An image state outside a metal in a pressing field

The image charge is 1, and its plane lies β = 3 behind the wall, so v = 0.25/(z + 3). In atomic units H = −½ d²/dz² + V on the continuum z > 0, with a hard wall at 0 and V = −v + 0.0005z. Enclose E, the second level.

Bounds are rounded outwards (lower ones down, upper ones up), and coefficients so as to lower each tangent and raise the parabola. Gaps and percentages come from the printed numbers.

Near 0, v ≈ 1/12 − (1/36)z, and far out v ≈ 0.25/z − 0.75/z². Since V ≥ −0.25/z, the Coulomb level with one node, n = 2, gives E ≥ −0.25²/(2·2²) = −1/128. V is convex in 1/z, so it lies above its tangent at z = 14, 0.0114 − 0.2676/z. Hence E ≥ 0.0114 − 0.2676²/(2·2²) ≥ 0.00244. V is concave in z², so it lies below the parabola −0.00666 + 0.00001638z² that touches at z = 25. Its frequency is ω = √0.00003276, so E ≤ −0.00666 + 3.5ω ≤ 0.01338.

Some values, each from the unrounded v:
z | z·v | V | tangent | parabola
0.7 | 0.0473 | −0.0672 | −0.371 | −0.00665
2 | 0.100 | −0.0490 | −0.122 | −0.00659
5 | 0.156 | −0.0288 | −0.0421 | −0.00625
10 | 0.192 | −0.0142 | −0.0154 | −0.00502
20 | 0.217 | −8.70e-4 | −0.00198 | −1.08e-4
30 | 0.227 | 0.00742 | 0.00248 | 0.00808
50 | 0.236 | 0.0203 | 0.00605 | 0.0343
100 | 0.243 | 0.0476 | 0.00872 | 0.157

Temple's E ≥ ⟨H⟩ − variance/(ρ − ⟨H⟩) needs a floor ρ under all but two levels. The tangent at z = 21, with n = 3, gives 0.01969 − 0.412²/(2·3²) ≥ 0.01025. Counting nodes in a staircase below V gives ρ = 0.0179.

Lehmann's and Ritz's bounds from z (1 + αz)exp(−αz), with a geometric sequence of α chosen afresh in each row. The moments (uncertified) are Ritz's, and the variance is that of the mixture with the highest Temple bound. Gaps are relative to the last ⟨v⟩.
functions | first α | ratio | ⟨z⟩ | ⟨v⟩ | variance | lower | upper | gap/⟨v⟩ | seconds, given the α
2 | 0.15 | 1.2 | 23.3 | 0.0127 | 6.9e-6 | 0.00798 | 0.00874 | 0.059 | 0.01
3 | 0.17 | 1.2 | 22.6 | 0.0127 | 1.7e-6 | 0.00834 | 0.00853 | 0.015 | 0.02
4 | 0.2 | 1.2 | 21.6 | 0.0130 | 1.2e-6 | 0.008376 | 0.008461 | 0.0066 | 0.02
6 | 0.09 | 1.3 | 21.9 | 0.0129 | 3.2e-7 | 0.0084374 | 0.0084442 | 5.3e-4 | 0.03
9 | 0.1 | 1.2 | 21.9 | 0.0129 | 2.5e-9 | 0.00844124 | 0.00844137 | 1.0e-5 | 0.04
13 | 0.09 | 1.2 | 21.9 | 0.0129 | 1.6e-11 | 0.0084413330 | 0.0084413348 | 1.4e-7 | 0.05

So 0.0084413330 ≤ E ≤ 0.0084413348. Half of the variance comes from z < 11 with two functions, and from z < 45 with 13. Relative to ⟨v⟩, the earlier lower bounds fall short of the best upper one by 126% (Coulomb) and 47% (tangent).

Varying β:
β | tangent | parabola | lower | upper
1.05 | 0.00052 | 0.01268 | 0.005714 | 0.005715
2.1 | 0.00166 | 0.01307 | 0.007417 | 0.007419
3 | 0.00244 | 0.01338 | 0.008441 | 0.008442
4.2 | 0.00336 | 0.013743 | 0.009479 | 0.009480
8.4 | 0.00553 | 0.014795 | 0.011758 | 0.011759